The Neumann gap of a polyomino of 22 squares

· · A B · ·
C D E F · ·
G H I J K L
M N O P Q R
S T U · · ·
· V · · · ·

With ∂ψ/∂n = 0 on the boundary of these 22 unit squares, the continuum −∇² has λ₁ = 0. Bound λ₂. Where is its eigenfunction steepest?

Bounds are rounded outwards (lower ones down, upper ones up). Widths come from the printed bounds.

Let m be the mean of ψ on a square. Over adjacent pairs, Σ(m − m′)² ≤ ∫|∇ψ|², and the variance within the squares is at most ∫|∇ψ|²/π². Adding the variances between and within them gives 1/λ₂ ≤ 1/a + 1/π², where a is the gap of the squares' graph Laplacian.

Dropping BF, CG, DH, FJ, MN, NO, OP, PQ, QR, ST and TU leaves a tree. Join every pair of squares by its path. By Cauchy–Schwarz, 22/a is at most the largest total length of the paths through one link.

link | smaller side | sizes | each side's summed distances to it | total length
HI | GHMNSTV | 7, 15 | 12, 31 | 7×15 + 15×12 + 7×31 = 502
IJ | JKLPQR | 6, 16 | 9, 35 | 6×16 + 16×9 + 6×35 = 450
EI | ABCDEF | 6, 16 | 7, 37 | 6×16 + 16×7 + 6×37 = 430
JK | KLQR | 4, 18 | 4, 52 | 4×18 + 18×4 + 4×52 = 352
GH | GMS | 3, 19 | 3, 52 | 3×19 + 19×3 + 3×52 = 270
HN | NTV | 3, 19 | 3, 52 | 3×19 + 19×3 + 3×52 = 270
GM | MS | 2, 20 | 1, 71 | 2×20 + 20×1 + 2×71 = 202
KL | LR | 2, 20 | 1, 71 | 2×20 + 20×1 + 2×71 = 202
NT | TV | 2, 20 | 1, 71 | 2×20 + 20×1 + 2×71 = 202
AE | AB | 2, 20 | 1, 57 | 2×20 + 20×1 + 2×57 = 174
DE | CD | 2, 20 | 1, 57 | 2×20 + 20×1 + 2×57 = 174
IO | OU | 2, 20 | 1, 47 | 2×20 + 20×1 + 2×47 = 154
LR | R | 1, 21 | 0, 91 | 21 + 91 = 112
MS | S | 1, 21 | 0, 91 | 21 + 91 = 112
TV | V | 1, 21 | 0, 91 | 21 + 91 = 112
AB | B | 1, 21 | 0, 77 | 21 + 77 = 98
CD | C | 1, 21 | 0, 77 | 21 + 77 = 98
KQ | Q | 1, 21 | 0, 73 | 21 + 73 = 94
OU | U | 1, 21 | 0, 67 | 21 + 67 = 88
EF | F | 1, 21 | 0, 59 | 21 + 59 = 80
JP | P | 1, 21 | 0, 59 | 21 + 59 = 80

So a ≥ 11/251 and λ₂ ≥ 0.0436. The full Laplacian has the diagonal (2, 2, 2, 3, 4, 3, 3, 4, 4, 4, 3, 2, 3, 4, 4, 3, 3, 2, 2, 4, 2, 1). With 0.234 taken off it, the pivots are 1.77, 1.20, 1.77, 2.20, 2.48, 1.06, 2.01, 2.26, 2.06, 1.18, 1.92, 1.24, 1.37, −0.798, 19.0, 4.21, 2.36, 0.502, 1.14, 2.02, 0.994, 0.0027. Only N's is negative, so a > 0.234 and λ₂ ≥ 0.228. From above, try a bilinear ψ with these corner values:

  ·   ·   2   3   4   ·   ·
 −9  −7  −1   3   4   ·   ·
−10  −8  −3   3  10  20  23
−11 −10  −5   3  12  20  23
−14 −12  −8  −1  12  20  23
−14 −14 −11  −8   ·   ·   ·
  · −14 −15   ·   ·   ·   ·

Summed from A to V, ∫|∇ψ|² = (60 + 6 + 30 + 196 + 160 + 186 + 28 + 174 + 304 + 394 + 496 + 54 + 52 + 160 + 412 + 766 + 384 + 54 + 16 + 112 + 316 + 46)/6 = 2203/3, ∫ψ² = (138 + 444 + 2616 + 910 + 88 + 984 + 3436 + 1608 + 160 + 1960 + 8896 + 16668 + 4996 + 2836 + 478 + 1900 + 9408 + 16668 + 6568 + 4612 + 1918 + 6580)/36 = 23468/9 and ∫ψ = 1/4. Without its mean, ψ gives λ₂ ≤ 0.282. On triangles of diameter h, Crouzeix–Raviart elements with Liu's correction, and conforming linear ones, give these lower and upper bounds:

h | edges | lower | upper | width/upper | time
1 | 144 | 0.245 | 0.282 | 13% | 10 ms
1/2 | 552 | 0.255 | 0.269 | 5.2% | 30 ms
1/4 | 2160 | 0.2590 | 0.2643 | 2.0% | 60 ms
1/8 | 8544 | 0.2606 | 0.2626 | 0.76% | 0.5 s (also bounding λ₃ to λ₆)

As the last mesh also gives λ₃ ≥ 0.408, the level is simple. An accurate trial state spends these percentages of its kinetic energy in each square, uncertified:

 ·  ·  1 <1  ·  ·
 1  4  4  3  ·  ·
 1  4  7 10 10  2
 1  4 11 17  9  1
<1  3  6  ·  ·  ·
 ·  1  ·  ·  ·  ·

J, O and P take 38% of it, on 14% of the area.